Lower bounds from spin-reflection positivity for a C₁₂H₁₀ hydrocarbon with one square and one octagon in the Pariser–Parr–Pople model

The molecule is C₁₂H₁₀, with the SMILES C=C1C=CC(=C)C=C2C=CC2=C1. Its 12 carbons, numbered in that order, have one π orbital each, and the 13 bonds are 1–2–3–4–5–6, 7–8–9–10–11–12, 2–12, 5–7 and 8–11. The Hamiltonian is H = −Σ tᵢⱼhᵢⱼ + U Σ nᵢ↑nᵢ↓ + Σ Vᵢⱼ(nᵢ − 1)(nⱼ − 1), where hᵢⱼ = Σσ (c†ᵢσ cⱼσ + h.c.) hops along a bond. The hopping tᵢⱼ is 2.6 eV on 1–2, 3–4, 5–6, 7–8, 9–10 and 11–12, and 2.2 eV on the other bonds, with U = 11.26 eV. The geometry is idealized as flat, with bonds of 1.4 Å, regular rings and radial bonds from the rings. The last sum has each pair of atoms once. At r Å apart, Vᵢⱼ is Ohno's form U/√(1 + (Ur/14.4)²) rounded to 0.01 eV, which at the shortest distances gives 7.59 eV at 1.40 Å, 6.11 eV at 1.98 Å and 5.42 eV at 2.33 Å.

E(M) is the lowest energy of this finite lattice model with 12 π electrons and Sᶻ = M, that is, with total spin at least M. We certify these energies and the spin gap.

Bounds are rounded outwards (lower ones down, upper ones up), unless marked ≈. Differences and percentages come from the printed numbers, and errors marked < are rounded up.

Atoms 1, 3, 5, 8, 10 and 12 form one sublattice, against six in the other, and we start from half the difference, M = 0. Exchange particles and holes for the down spins, with a sign on one sublattice. A state becomes a 924×924 matrix W, indexed by the occupations a of six up electrons and b of six down holes. H acts as L(W) = TW + WT + D∘W, where T is the spinless hopping, ∘ multiplies entries, and D(a, b) = ½Σᵢⱼ Vᵢⱼ(aᵢ − bᵢ)(aⱼ − bⱼ) with Vᵢᵢ = 11.26 eV. Moving one electron from atom 1 to 2 costs D = 11.26 − 7.59 = 3.67 eV. The matrix V has no eigenvalue below 1.65 eV, so the cross term −a·Vb is minus a Gram matrix.

Replacing a Hermitian W by |W| can't raise that term and changes no other, so some lowest state has W₀ ⪰ 0 (Lieb). If W ≻ 0 and L(W) ⪰ eW, then E(0) tr(W₀W) = tr(W₀L(W)) ≥ e tr(W₀W). This matrix form of Barta's bound needs only 924×924 factorizations for 853,776 amplitudes. The Hückel levels are ±5.586, ±4.423, ±4.076, ±1.909, ±1.508 and ±1.066 eV. W = 1 has L(W) = 2T, so the lowest six give e ≈ 2×(−18.568) = −37.136 eV. The best determinant found gives −24.72036 eV and a converged Lanczos vector −26.72061 eV. Errors below are measured from the latter, as shares of the correlation energy between the two, 2.00025 eV.

The matrix exp(−βT) is a projected spin-density-wave state, and multiplying its entries by exp(−gD), a Jastrow factor, keeps it positive (β and g are in 1/eV). With tr W² = 1 and δ = 10⁻⁷ added to the diagonal, the largest e and the Rayleigh quotient bracket E(0) (a dash is below −100):

β | g = 0 | g = 0.02 | g = 0.05 | g = 0.07 | g = 0.1
0.3 | [−38, −23.8] | [−29.2, −23.5] | [−28.7, −22.8] | [−29.0, −22.3] | [−29.6, −21.3]
0.5 | [–, −25.1] | [−75, −25.4] | [−29.7, −25.5] | [−27.69, −25.3] | [−28.4, −24.8]
0.7 | [–, −25.1] | [–, −25.7] | [−44, −26.18] | [−29.8, −26.26] | [−28.6, −26.07]
1.5 | [–, −24.4] | [–, −25.3] | [−73, −26.13] | [−55, −26.43] | [−43, −26.54]
3 | [–, −24.3] | [–, −25.1] | [–, −26.04] | [–, −26.36] | [–, −26.51]
10 | [–, −24.3] | [–, −25.1] | [–, −26.04] | [–, −26.36] | [–, −26.51]

The best lower bound here, at β = 0.5 and g = 0.07, errs by 48%, and the best upper bound, at β = 1.5 and g = 0.1, by 9.0%. The latter state's own lower bound is worse than that of W = 1. Lanczos vectors grown from W = 1 needn't be positive, so δ is tuned for their lower bounds.

steps | least eigenvalue of W | δ | E(0) ≥ | error | E(0) ≤ | error
4 | −0.04 | 0.1 | −31.97 | 262% | −20.799 | 296%
8 | −0.01 | 0.1 | −28.37 | 82% | −25.786 | 47%
12 | −0.003 | 0.1 | −30.74 | 201% | −26.684 | 1.8%
16 | −3×10⁻⁴ | 0.003 | −28.78 | 103% | −26.7191 | 0.075%
24 | −2×10⁻⁵ | 3×10⁻⁴ | −27.13 | 20% | −26.72060 | 0.00050%
32 | −2×10⁻⁶ | 10⁻⁵ | −26.737 | 0.82% | −26.72061 | <0.0005%

After 85 Lanczos steps, W's eigenvalues begin 0.901, 0.227, 0.199, 0.158 and 0.147, and two of the 924 are below 10⁻⁷. With δ = 10⁻⁹ it proves −26.72062 ≤ E(0) ≤ −26.72061 eV, in 7.7 s. Other sectors go the same way.

M | size of W | free electrons | E(M) ≥ | E(M) ≤ | E(M) − E(M − 1)
0 | 924 | −37.136 | −26.7207 | −26.7206 | –
1 | 792 | −35.004 | −24.8741 | −24.8740 | [1.8465, 1.8467]
2 | 495 | −31.988 | −22.6610 | −22.6608 | [2.2130, 2.2133]
3 | 220 | −28.170 | −19.9015 | −19.9014 | [2.7593, 2.7596]
4 | 66 | −20.018 | −13.9604 | −13.9603 | [5.9410, 5.9412]
5 | 12 | −11.172 | −7.6360 | −7.6359 | [6.3243, 6.3245]
6 | 1 | 0.000 | 0.0000 | 0.0000 | [7.6359, 7.6360]

So the ground state is a singlet, and the lowest state of higher spin is 1.8465 to 1.8467 eV above it, against 2.132 eV for free electrons.